Ising model on the breathing pyrochlore lattice, with J₁, J₂, J₃ and J₄′

The infinite breathing pyrochlore lattice has sites (0,0,0), (2,2,0), (2,0,2), (0,2,2), repeated with periods (5,5,0), (5,0,5) and (0,5,5), with metric R² = x² + y² + z². Each site has a spin σ = ±1, and H = Σ J σᵢσⱼ, counting each pair once, with couplings labelled by symmetry class.

class | R² | example | pairs per site
1 | 8 | (0,0,0) to (2,2,0) | 3/2
2 | 18 | (−3,−3,0) to (0,0,0) | 3/2
3 | 38 | (0,0,0) to (5,−3,2) | 6
4′ | 50 | (0,0,0) to (5,5,0) | 3

Bound the ground-state energy per site, E₀, for (J₁, J₂, J₃, J₄′) = (10, 8, 7, 4), (10, −5, −2, 2), (−4, 1, 1, 1), (10, 2, 1, 2) and (3, 1, 1, 2).

With spatial averages C = ⟨σᵢσⱼ⟩, the energy per site is E = (3/2)J₁C₁ + (3/2)J₂C₂ + 6J₃C₃ + 3J₄′C₄′. An inequality that holds in every state of a small cluster can be averaged over all the cluster's symmetry images. That makes it a linear constraint on these moments in any configuration, periodic or not. Below, a, b, c, … are the values on a cluster's sites, in order, and brackets give the classes of their pairs. Each step adds a constraint that the last optimum violates, and minimizes E again. The steps were picked from a wider search, with the final certificate known.

For (10, 8, 7, 4), E = 15C₁ + 12C₂ + 42C₃ + 12C₄′. Term by term, E ≥ −81 at the moments (C₁, C₂, C₃, C₄′) = (−1, −1, −1, −1).
On the equilateral triangle a (−5,2,−3), b (0,0,0), c (−3,5,2) [all pairs in class 3], ⟨(a+b+c)²⟩ = 3 + 6C₃ ≥ 1, as the sum is odd, so L₁ = 1 + 3C₃ ≥ 0. It was −2 at the last optimum; now linear programming gives E ≥ −53 at (−1, −1, −1/3, −1).
On the triangle a (5,2,−3), b (0,0,0), c (5,5,0) [ac in class 2; ab in 3; bc in 4′], (a+b+c)² ≥ 1 gives L₂ = 1 + C₂ + C₃ + C₄′ ≥ 0. It was −4/3; now E ≥ −37 at (−1, −1, −1/3, 1/3).
On (0,0,0), (2,2,0), (2,0,2) [all pairs in class 1], (a+b+c)² ≥ 1 gives L₃ = 1 + 3C₁ ≥ 0. It was −2; now E ≥ −27 at (−1/3, −1, −1/3, 1/3).
On a (5,2,−3), b (0,0,0), c (5,5,0), d (2,0,2), e (0,2,2) [bd, be, de in 1; ac in 2; ab, ad, cd, ce in 3; ae, bc in 4′], ⟨(a+b+c+d+e)²⟩ = 5 + 6C₁ + 2C₂ + 8C₃ + 4C₄′ ≥ 1, so L₄ = 2 + 3C₁ + C₂ + 4C₃ + 2C₄′ ≥ 0. It was −2/3; now E ≥ −71/3 at (−1/9, −1, −1/3, 1/3).
On a (0,−3,−3), b (−3,0,−3), c (−3,−3,0), d (2,2,0), e (2,0,2) [de in 1; ab, ac, bc in 2; ad, ae, bd, ce in 3; be, cd in 4′], ⟨(a+b+c+d+e)²⟩ = 5 + 2C₁ + 6C₂ + 8C₃ + 4C₄′ ≥ 1, so L₅ = 2 + C₁ + 3C₂ + 4C₃ + 2C₄′ ≥ 0. It was −16/9; now E ≥ −19 at (−1/3, −1/3, −1/3, 1/3).
On a (−3,0,−3), b (−3,−3,0), c (0,0,0), d (2,2,0), e (0,2,2) [cd, ce, de in 1; ab, ac, bc in 2; ad, ae, be in 3; bd in 4′], ⟨(a+b+c+d+e)²⟩ = 5 + 6C₁ + 6C₂ + 6C₃ + 2C₄′ ≥ 1, so L₆ = 2 + 3C₁ + 3C₂ + 3C₃ + C₄′ ≥ 0. It was −2/3; now E ≥ −37/2 at (−1/6, −1/6, −1/3, 0).
On a (0,−3,−3), b (−3,0,−3), c (−3,−3,0), d (0,0,0), e (2,2,0), f (2,0,2), g (0,2,2) [de, df, dg, ef, eg, fg in 1; ab, ac, ad, bc, bd, cd in 2; ae, af, be, bg, cf, cg in 3; ag, bf, ce in 4′], ⟨(a+b+c+d+e+f+g)²⟩ = 7 + 12C₁ + 12C₂ + 12C₃ + 6C₄′ ≥ 1, so L₇ = 1 + 2C₁ + 2C₂ + 2C₃ + C₄′ ≥ 0. It was −1/3; now E ≥ −18 at (0, 0, −1/3, −1/3).
The certificate is E + 18 = 6L₁ + (27/8)L₄ + (15/8)L₅ + (3/2)L₇, in which no term is negative. From above, a search of periodic cells suggests σ = −1 only at (2,−3,−5), (0,5,−5), (7,−3,0), (0,0,0), (2,2,0), (−5,5,0), (−5,−3,2), (2,0,2), (0,2,2), (7,5,2), (−5,0,5), (7,2,5), (0,−3,7), (−3,0,7), (5,2,7), (2,5,7), with periods (0,10,0), (10,0,10), (10,0,−10) (32-site cell). Per cell 24 of 48, 24 of 48, 128 of 192 and 64 of 96 pairs are antiparallel, which matches the optimum, so E₀ = −18.
Relative to the ordering energy (a uniformly random configuration’s energy minus this one’s), 18, the gap went 350%, 194%, 106%, 50%, 31%, 5.6%, 2.8%, 0, and dropping one constraint reopens it to 67% (L₁), 28% (L₄), 5.6% (L₅) or 2.8% (L₇). For general couplings the multipliers are 2J₃ − 2J₄′ on L₁, (3J₁ − 9J₂ + 24J₄′)/16 on L₄, (3J₂ + 24J₄′ − 9J₁)/16 on L₅ and (3J₁ + 3J₂ − 12J₄′)/4 on L₇. Varying J₃ alone, the proof holds for J₃ ≥ 4.

For (10, −5, −2, 2), E = 15C₁ − (15/2)C₂ − 12C₃ + 6C₄′. With L₁ to L₇, E ≥ −61/2 at (−1/3, 1, 1, −1).
On (−3,−3,0), (0,0,0), (2,0,2) [bc in 1; ab in 2; ac in 3], (b+c−a)² ≥ 1 gives L₈ = 1 + C₁ − C₂ − C₃ ≥ 0. It was −4/3; now E ≥ −41/2 at (−1/3, −1/3, 1, −1).
On the sites of L₂, (b+c−a)² ≥ 1 gives L₉ = 1 − C₂ − C₃ + C₄′ ≥ 0. It was −2/3; now E ≥ −33/2 at (−1/3, −1/3, 1, −1/3).
On (0,0,0), (2,2,0), (5,−3,2) [ab in 1; ac, bc in 3], (a+b−c)² ≥ 1 gives L₁₀ = 1 + C₁ − 2C₃ ≥ 0. It was −4/3; now E ≥ −27/2 at (−1/3, 1/3, 1/3, −1/3).
On a (−3,−3,0), b (0,0,0), c (2,2,0), d (2,0,2), e (0,2,2) [bc, bd, be, cd, ce, de in 1; ab in 2; ad, ae in 3; ac in 4′], ⟨(b+c+d+e−a)²⟩ = 5 + 12C₁ − 2C₂ − 4C₃ − 2C₄′ ≥ 1, so L₁₁ = 2 + 6C₁ − C₂ − 2C₃ − C₄′ ≥ 0. It was −2/3; now E ≥ −13 at (−1/3, 0, 1/3, −2/3).
On a (2,−3,−5), b (0,−3,−3), c (7,−3,0), d (0,0,0), e (2,2,0), f (5,−3,2), g (2,0,2) [ab, cf, de, dg, eg in 1; bd, fg in 2; ad, be, bg, cg, df, ef in 3; ac, ae, bf, ce in a further class 4, with R² = 50; af, ag, bc, cd in a further class 5, with R² = 58], ⟨(a+b+c−d−e+f−g)²⟩ = 7 + 10C₁ − 4C₂ − 12C₃ ≥ 1, so L₁₂ = 3 + 5C₁ − 2C₂ − 6C₃ ≥ 0. It was −2/3; now E ≥ −37/3 at (−1/3, 0, 2/9, −7/9).
On the sites of L₁₁, ⟨(a+b+c+d+e)²⟩ = 5 + 12C₁ + 2C₂ + 4C₃ + 2C₄′ ≥ 1, so L₁₃ = 2 + 6C₁ + C₂ + 2C₃ + C₄′ ≥ 0. It was −1/3; now E ≥ −73/6 at (−1/3, 1/3, 1/9, −5/9).
The certificate is E + 73/6 = (23/12)L₃ + (11/2)L₉ + (5/4)L₁₂ + (1/2)L₁₃. Take σ = −1 only at (−3,0,−3), (5,2,−3), (−3,−3,0), (0,0,0), (−8,2,0), (5,5,0), (5,−3,2), (−8,0,2), (0,2,2), (−3,5,2), (5,0,5), (−3,2,5), with periods (10,5,−5), (10,−5,5), (5,10,5) (24-site cell). Per cell 24 of 36, 12 of 36, 64 of 144 and 56 of 72 pairs are antiparallel, which matches the optimum, so E₀ = −73/6.
Relative to the ordering energy, 73/6, the gap went 151%, 68%, 36%, 11%, 6.8%, 1.4%, 0, and dropping one constraint reopens it to 30% (L₉), 6.8% (L₁₂) or 1.4% (L₁₃). Dropping just L₃ costs nothing. The simpler choice of σ = −1 only where y ≡ 0, 7 mod 10 (8-site cell) has moments (−1/3, 1, −1/3, −1/3), so the certificate's nonzero term is L₁₂ = 4/3, and it lies (5/4)·(4/3) = 5/3 above the lower bound.

For (−4, 1, 1, 1), E = −6C₁ + (3/2)C₂ + 6C₃ + 3C₄′. With L₁ to L₁₃, E ≥ −21/2 at (1, 1/3, −1/3, −1).
On the sites of L₈, (a−b+c)² ≥ 1 gives L₁₄ = 1 − C₁ − C₂ + C₃ ≥ 0. It was −2/3; now E ≥ −19/2 at (1, −1/3, −1/3, −1/3).
The certificate is E + 19/2 = (1/2)L₁ + 3L₂ + (3/2)L₁₄ + (9/2)(1 − C₁). Take σ = −1 only where y ≡ 0 mod 2 (8-site cell). Per cell 0 of 12, 8 of 12, 32 of 48 and 16 of 24 pairs are antiparallel, which matches the optimum, so E₀ = −19/2.
Relative to the ordering energy, 19/2, the gap went 11%, 0, and dropping one constraint reopens it to 6.0% (L₂) or 11% (L₁₄). Dropping just L₁ costs nothing. As C₂ = −1/3 + (1/3)L₁ − L₁₄ + (1 − C₁), any configuration within ε of E₀ has −1/3 − (2/3)ε ≤ C₂ ≤ −1/3 + (2/3)ε.

For (10, 2, 1, 2), E = 15C₁ + 3C₂ + 6C₃ + 6C₄′. With L₁ to L₁₄, E ≥ −102/13 at (−3/13, 1/13, 1/13, −11/13).
On a (−3,0,−3), b (0,0,0), c (2,2,0), d (−5,5,0), e (2,0,2), f (0,2,2), g (−3,5,2), add these lines, whose means follow the arrows:
  3(be + ef) + 2(bf + ce) + bc + cf + dg → 13C₁
  2ab + fg → 3C₂
  2af + ac + bg + cg − (ad + df) → 3C₃
  3(ae + eg) → 6C₄′
  ag − bd → 0, in class 4
Over 2⁷ states the least sum is −7, so L₁₅ = 7 + 13C₁ + 3C₂ + 3C₃ + 6C₄′ ≥ 0. It was −8/13; now E ≥ −15/2 at (−1/4, 1/4, 0, −3/4).
The certificate is E + 15/2 = (11/16)L₄ + (5/16)L₉ + (15/16)L₁₃ + (9/16)L₁₅. Take σ = −1 only at (0,−3,−3), (−3,0,−3), (2,5,−3), (−3,−3,0), (0,0,0), (−8,2,0), (−5,5,0), (−8,0,2), (0,2,2), (−3,5,2), (5,7,2), (2,−3,5), (−5,0,5), (−3,2,5), (0,−3,7), (5,2,7), with periods (10,10,0), (10,0,10), (0,10,10) (32-site cell). Per cell 30 of 48, 18 of 48, 96 of 192 and 84 of 96 pairs are antiparallel, which matches the optimum, so E₀ = −15/2.
Relative to the ordering energy, 15/2, the gap went 4.6%, 0, and dropping one constraint reopens it to 10% (L₄), 2.3% (L₉), 3.7% (L₁₃) or 4.6% (L₁₅). As C₃ = (7/24)L₄ + (1/24)L₉ + (1/8)L₁₃ − (1/8)L₁₅, any configuration within ε of E₀ has −(2/9)ε ≤ C₃ ≤ (14/33)ε.

For (3, 1, 1, 2), E = (9/2)C₁ + (3/2)C₂ + 6C₃ + 6C₄′. With L₁ to L₁₅, E ≥ −6 at (0, 0, 0, −1).
The certificate is E + 6 = (3/2)L₄ + 3(1 + C₄′). Take σ = −1 only at (0,0,0), (2,2,0), (−5,5,0), (−3,7,0), (2,0,2), (0,2,2), (7,5,2), (5,7,2), (0,−5,5), (−5,0,5), (7,2,5), (2,7,5), (0,−3,7), (−3,0,7), (5,2,7), (2,5,7), with periods (10,10,0), (10,0,10), (0,10,10) (32-site cell). Per cell 24 of 48, 24 of 48, 96 of 192 and 96 of 96 pairs are antiparallel, which matches the optimum, so E₀ = −6.
Relative to the ordering energy, 6, dropping one constraint reopens the gap to 24% (L₄). The simpler choice of σ = −1 only where y ≡ 0, 7 mod 10 (8-site cell) has moments (−1/3, 1, −1/3, −1/3), so the certificate's nonzero term is 1 + C₄′ = 2/3, and it lies 3·(2/3) = 2 above the lower bound.

The searches whose results were kept took 0.2 s, with candidate clusters and inequalities already listed.